The total spin of the ground state of a Heisenberg magnet on a graph of seven sites and eight bonds

Site i has spin sᵢ and spin vector Sᵢ (ħ = 1). How large can the total spin of a ground state be, and how much does a larger spin cost?
  (a) H = 3S₁·S₂ + 3S₂·S₃ − S₂·S₄ + 3S₃·S₄ + 3S₃·S₅ + S₄·S₆ − S₄·S₇ + 3S₅·S₇, with all spins 1/2
  (b) H = 2S₁·S₂ + 2S₂·S₃ + 3S₂·S₄ + 3S₃·S₄ + 2S₃·S₅ + 3S₄·S₆ + 2S₄·S₇ − S₅·S₇, with all spins 1/2

Bounds are rounded outwards (lower ones down, upper ones up). Percentages come from the rounded numbers as printed.

(a) First take 4a − 2b + c, where a = (1,2)(3,4)(5,7), b = (1,4)(2,3)(5,7), c = (1,2)(3,5)(4,7) are products of singlets (↑↓ − ↓↑)/√2, with the free spin up. Between two of them, Sᵢ·Sⱼ is −3/4 or 3/4 times the overlap if their bonds link i to j in an odd or even number of steps, and otherwise 0. So
  ⟨a|H|a⟩ = (3/4)(−3 − 3 − 3) = −27/4
  ⟨a|b⟩ = −1/2, ⟨a|H|b⟩ = (−3/8)(−3 − 3 − 1 − 3 − 3) = 39/8
  ⟨a|c⟩ = 1/2, ⟨a|H|c⟩ = (3/8)(−3 − 3 − 3 + 1 − 3) = −33/8
  ⟨b|H|b⟩ = (3/4)(−3 − 3) = −9/2
  ⟨b|c⟩ = −1/4, ⟨b|H|c⟩ = (−3/16)(−3 − 3 − 1 − 3 − 3 + 1 − 3) = 45/16
  ⟨c|H|c⟩ = (3/4)(−3 − 3 + 1) = −15/4
and ⟨H⟩ = [16·(−27/4) − 16·(39/8) + 8·(−33/8) + 4·(−9/2) − 4·(45/16) − 15/4]/[16 − 16·(−1/2) + 8·(1/2) + 4 − 4·(−1/4) + 1] = −126/17 ≤ −7.4117.

If the spins of two groups of sites add up to p ≥ q, the scalar product of their spin vectors is at least −q(p + 1). Two groups of sites whose spins add up to p and q have, at total spin S, a scalar product of at least [S(S+1) − p(p+1) − q(q+1)]/2. When a block's field μ equals one of its allowed values of S, S(S+1)/2 − μS is least there. A multiplet of spin 3/2 or more has a member with Σᵢ Sᵢᶻ ≥ 3/2. On it, write H as the sum of the left sides in
  −S₂·S₄ ≥ −1/4
  −S₄·S₇ ≥ −1/4
  (1/4)(−S₆ᶻ) ≥ −1/8
  (7/4)[S₁·S₂ − (S₁ + S₂)ᶻ] ≥ (7/4)[(2 − 2·(3/4))/2 − 1] = −21/16
  (1/4)[S₃·S₄ − (S₃ + S₄)ᶻ] ≥ (1/4)[(2 − 2·(3/4))/2 − 1] = −3/16
  (7/4)[S₅·S₇ − (S₅ + S₇)ᶻ] ≥ −21/16
  (5/4)S₂·(S₁ + S₃) ≥ −(5/4)·(1/2)·2 = −5/4
  (7/4)S₃·(S₂ + S₄ + S₅) ≥ −(7/4)·(1/2)·(5/2) = −35/16
  S₄·(S₃ + S₆) − (3/2)(S₃ + S₄ + S₆)ᶻ ≥ (15/4 − 3/4 − 2)/2 − 9/4 = −7/4
  (5/4)S₅·(S₃ + S₇) ≥ −5/4
  (7/4)Σᵢ Sᵢᶻ ≥ 21/8
The shared terms add up: −1/4 − 1·(3/2) + 7/4 = 0 for S₆ᶻ, S₃ᶻ, S₄ᶻ; 7/4 + 5/4 = 3 for S₁·S₂, S₅·S₇, S₃·S₅; −7/4 + 7/4 = 0 for S₁ᶻ, S₂ᶻ, S₅ᶻ, S₇ᶻ; 1/4 + 7/4 + 1 = 3 for S₃·S₄; 5/4 + 7/4 = 3 for S₂·S₃. So its energy is at least −29/4 = −7.25.

Every ground state therefore has spin 1/2, and reaching spin 3/2 costs at least −29/4 + 126/17 = 11/68 ≥ 0.1617. Numerically (uncertified) the two energies are −7.555 and −5.700, so that is 8.7% of the true cost.

(b) First take a + 2b − c + d, where a = (1,2)(3,4)(5,6), b = (1,2)(3,5)(4,6), c = (1,6)(2,4)(3,5), d = (1,2)(3,5)(4,7). So
  ⟨a|H|a⟩ = (3/4)(−2 − 3) = −15/4
  ⟨a|b⟩ = 1/2, ⟨a|H|b⟩ = (3/8)(−2 − 3 − 2 − 3) = −15/4
  ⟨a|c⟩ = −1/4, ⟨a|H|c⟩ = (−3/16)(−2 + 2 − 3 − 3 − 2 − 3) = 33/16
  ⟨a|d⟩ = 1/4, ⟨a|H|d⟩ = (3/16)(−2 − 3 − 2 − 3 − 2 + 1) = −33/16
  ⟨b|H|b⟩ = (3/4)(−2 − 2 − 3) = −21/4
  ⟨b|c⟩ = −1/2, ⟨b|H|c⟩ = (−3/8)(−2 − 3 − 2 − 3) = 15/4
  ⟨b|d⟩ = 1/2, ⟨b|H|d⟩ = (3/8)(−2 − 2 − 3 − 2) = −27/8
  ⟨c|H|c⟩ = (3/4)(−3 − 2) = −15/4
  ⟨c|d⟩ = −1/4, ⟨c|H|d⟩ = (−3/16)(−2 − 3 − 2 − 3 − 2) = 9/4
  ⟨d|H|d⟩ = (3/4)(−2 − 2 − 2) = −9/2
and ⟨H⟩ = [−15/4 + 4·(−15/4) − 2·(33/16) + 2·(−33/16) + 4·(−21/4) − 4·(15/4) + 4·(−27/8) − 15/4 − 2·(9/4) − 9/2]/[1 + 4·(1/2) − 2·(−1/4) + 2·(1/4) + 4 − 4·(−1/2) + 4·(1/2) + 1 − 2·(−1/4) + 1] = −357/58 ≤ −6.1551.

Over all pairs of a group with total spin S, Σ Sᵢ·Sⱼ = [S(S+1) − Σ sᵢ(sᵢ+1)]/2. A multiplet of spin 3/2 or more has a member with Σᵢ Sᵢᶻ ≥ 3/2. On it, write H as the sum of the left sides in
  −S₅·S₇ ≥ −1/4
  2[S₁·S₂ − (S₁ + S₂)ᶻ] ≥ 2[(2 − 2·(3/4))/2 − 1] = −3/2
  2[S₃·S₅ − (S₃ + S₅)ᶻ] ≥ −3/2
  (2/3)S₄·S₆ ≥ −(2/3)·(1/2)·(3/2) = −1/2
  (4/3)[S₄·(S₆ + S₇) − (3/2)(S₄ + S₆ + S₇)ᶻ] ≥ (4/3)[(15/4 − 3/4 − 2)/2 − 9/4] = −7/3
  (1/3)S₄·(S₂ + S₃ + S₆) ≥ −(1/3)·(1/2)·(5/2) = −5/12
  (2/3)S₄·(S₂ + S₃ + S₆ + S₇) ≥ −(2/3)·(1/2)·3 = −1
  2[S₂·S₃ + S₂·S₄ + S₃·S₄] ≥ 2(3/4 − 3·(3/4))/2 = −3/2
  2Σᵢ Sᵢᶻ ≥ 3
Here −2 + 2 = 0 for S₁ᶻ, S₂ᶻ, S₃ᶻ, S₅ᶻ; 2/3 + 4/3 + 1/3 + 2/3 = 3 for S₄·S₆; 4/3 + 2/3 = 2 for S₄·S₇; −(4/3)·(3/2) + 2 = 0 for S₄ᶻ, S₆ᶻ, S₇ᶻ; 1/3 + 2/3 + 2 = 3 for S₂·S₄, S₃·S₄. So its energy is at least −6.

Every ground state therefore has spin 1/2, and reaching spin 3/2 costs at least −6 + 357/58 = 9/58 ≥ 0.1551. Numerically the two energies are −6.288 and −5.007, so that is 12% of the true cost.